Ground-state bootstrap of a Fermi–Pasta–Ulam–Tsingou chain with fixed ends

On the whole of ℝ², with ħ = 1, H = ½(p_x² + p_y²) + V and
  V = [x² + (y − x)² + y²] + 0.5[x⁴ + (y − x)⁴ + y⁴] + 0.5y².
Bound the ground energy E₀ on both sides.

Bounds, including derived ones, are rounded outwards (lower ones down, upper ones up). Widths, growth factors and percentages come from the printed numbers, and keep two significant digits.

Expanded, V = x⁴ − 2x³y + 3x²y² − 2xy³ + y⁴ + 2x² − 2xy + 2.5y². The ground state is invariant under (x, y) → (−x, −y). The partial derivatives of V are
  V_x = 4x³ − 6x²y + 6xy² − 2y³ + 4x − 2y
  V_y = −2x³ + 6x²y − 6xy² + 4y³ − 2x + 5y
Stationarity, ⟨[H, O]⟩ = 0, gives
  O = xp_x: ⟨p_x²⟩ = 4⟨x⁴⟩ − 6⟨x³y⟩ + 6⟨x²y²⟩ − 2⟨xy³⟩ + 4⟨x²⟩ − 2⟨xy⟩
  O = yp_y: ⟨p_y²⟩ = −2⟨x³y⟩ + 6⟨x²y²⟩ − 6⟨xy³⟩ + 4⟨y⁴⟩ − 2⟨xy⟩ + 5⟨y²⟩
  O = xp_y − yp_x: −2⟨x⁴⟩ + 2⟨x³y⟩ − 2⟨xy³⟩ + 2⟨y⁴⟩ − 2⟨x²⟩ + ⟨xy⟩ + 2⟨y²⟩ = 0
So E₀ = ⟨ε⟩, with ε = 3x⁴ − 6x³y + 9x²y² − 6xy³ + 3y⁴ + 4x² − 4xy + 5y².

Every state has ⟨O†O⟩ ≥ 0, and the ground state also has ⟨O†[H, O]⟩ ≥ 0, as O cannot lower its energy. For O = ∂_x + W, with a polynomial W, these are ⟨P⟩ ≥ 0 and ⟨N⟩ ≥ 0, where
  P = xV_x + W² − W_x, N = ½V_xx − 2WV_x + 0.5|∇W|², and likewise in the other variables.

From below:
  O = ∂_x + 2.3x − 0.6y: P₁ = 4x⁴ − 6x³y + 6x²y² − 2xy³ + 9.29x² − 4.76xy + 0.36y² − 2.3
  O = ∂_y − 0.6x + 2.5y: P₂ = −2x³y + 6x²y² − 6xy³ + 4y⁴ + 0.36x² − 5xy + 11.25y² − 2.5
  ε − 0.5P₁ − 0.5P₂ = x⁴ − 2x³y + 3x²y² − 2xy³ + y⁴ − 0.825x² + 0.88xy − 0.805y² + 2.4
This equals 2.22 + vᵀGv, where the positive pivots of G's Gaussian elimination show that it is a sum of squares:
  v = (y², xy, x², 1), G = [1, −1, 0.9, −0.4025; −1, 1.2, −1, 0.44; 0.9, −1, 1, −0.4125; −0.4025, 0.44, −0.4125, 0.18], pivots ≈ 1.0, 0.20, 0.14, 0.0039
Hence E₀ ≥ 2.22.

From above:
  O = ∂_x + 2.79x − 0.282y: N₃ = −22.32x⁴ + 35.736x³y − 36.864x²y² + 14.544xy³ − 1.128y⁴ − 16.32x² + 7.416xy + 1.872y² + 5.931812
  O = ∂_y − 0.282x + 2.93y: N₄ = −1.128x⁴ + 15.104x³y − 38.544x²y² + 37.416xy³ − 23.44y⁴ + 1.872x² + 8.54xy − 23.3y² + 6.832212
  −ε − 0.2N₃ − 0.2N₄ = 1.6896x⁴ − 4.168x³y + 6.0816x²y² − 4.392xy³ + 1.9136y⁴ − 1.1104x² + 0.8088xy − 0.7144y² − 2.5528048
This equals −2.85 + vᵀGv:
  v = (y², xy, x², 1), G = [1.9136, −2.196, 1.2, −0.3572; −2.196, 3.6816, −2.084, 0.4044; 1.2, −2.084, 1.6896, −0.5552; −0.3572, 0.4044, −0.5552, 0.2971952], pivots ≈ 1.9, 1.2, 0.51, 0.0097
Hence E₀ ≤ 2.85.

Give weight 1 to x and y and weight 2 to each momentum. Both conditions, for all O up to a total weight, and stationarity, for products of two such O, form a semidefinite program in the moments. Its least and greatest ⟨H⟩ bound E₀, and its duals are checked exactly. The width between the bounds is relative to the zero-point energy, E₀ − min V ≈ 2.38.

constraints | free moments | lower | upper | width | seconds
⟨V⟩ with position moments only | 8 | 0 | none | — | 0.02
weight 2, without ⟨O†[H, O]⟩ ≥ 0 | 7 | 2.23 | none | — | 0.02
weight 2 (8 operators) | 7 | 2.23 | 2.54 | 0.13 | 0.04
weight 3 (16 operators) | 15 | 2.37998 | 2.3851 | 0.0022 | 0.07
weight 4 (30 operators) | 24 | 2.38036447 | 2.380376 | 4.8×10⁻⁶ | 0.2
weight 5 (50 operators) | 39 | 2.38036505 | 2.38036506 | 4.2×10⁻⁹ | 0.7

Trial states give E₀ ≤ 2.49 (Hartree product) and E₀ ≤ 2.38036506 (44 oscillator states a variable). The bootstrap's upper bound passes the first at weight 3.

With constraints left out at weight 3, each bound's distance from the opposite end of the best interval, [2.38036505, 2.38036506], grows by the factor in brackets:

restriction | lower | upper
no O above weight 2 mixes variables | 2.366 (×37) | 2.399 (×3.9)
⟨O†O⟩ only without momenta | 1.40 (×2500) | 2.53 (×32)
⟨O†[H, O]⟩ ≥ 0 only to weight 2, stationarity kept | 2.23 (×390) | 2.54 (×34)
⟨O†O⟩ only to weight 2 | 2.23 (×390) | 2.53 (×32)
no O of weight 3 acts on y | 2.331 (×130) | 2.467 (×18)

The same constraints bound other means. The further columns are uncertified.

mean of | certified at weight 3 | a loose optimum at weight 2, without ⟨O†[H, O]⟩ ≥ 0 | Hartree product state
x² | [0.2117, 0.2130] | 0.23 | 0.19
y² | [0.19800, 0.19888] | 0.21 | 0.18
xy | [0.05468, 0.05560] | 0.054 | 0 within 10⁻⁴
x⁴ | [0.1302, 0.1319] | 0.085 | 0.10
p_x² | [1.2716, 1.2760] | 1.14 | 1.34

O = x + 0.86y − 0.04x³ − 0.02x²y − 0.05xy² has zero mean, ⟨O[H, O]⟩ ≤ 0.8259 and ⟨O²⟩ ≥ 0.4297, so E₁ − E₀ ≤ 1.923 (diagonalization gives 1.911). The variance of y is at least 0.198, so the dipole sum rule makes its polarizability at least 4 × 0.198² ≥ 0.156. A Gaussian with variances 0.19 and 0.17 gives E₀ ≤ 2.491, above the best upper bound by 4.6% of the zero-point energy.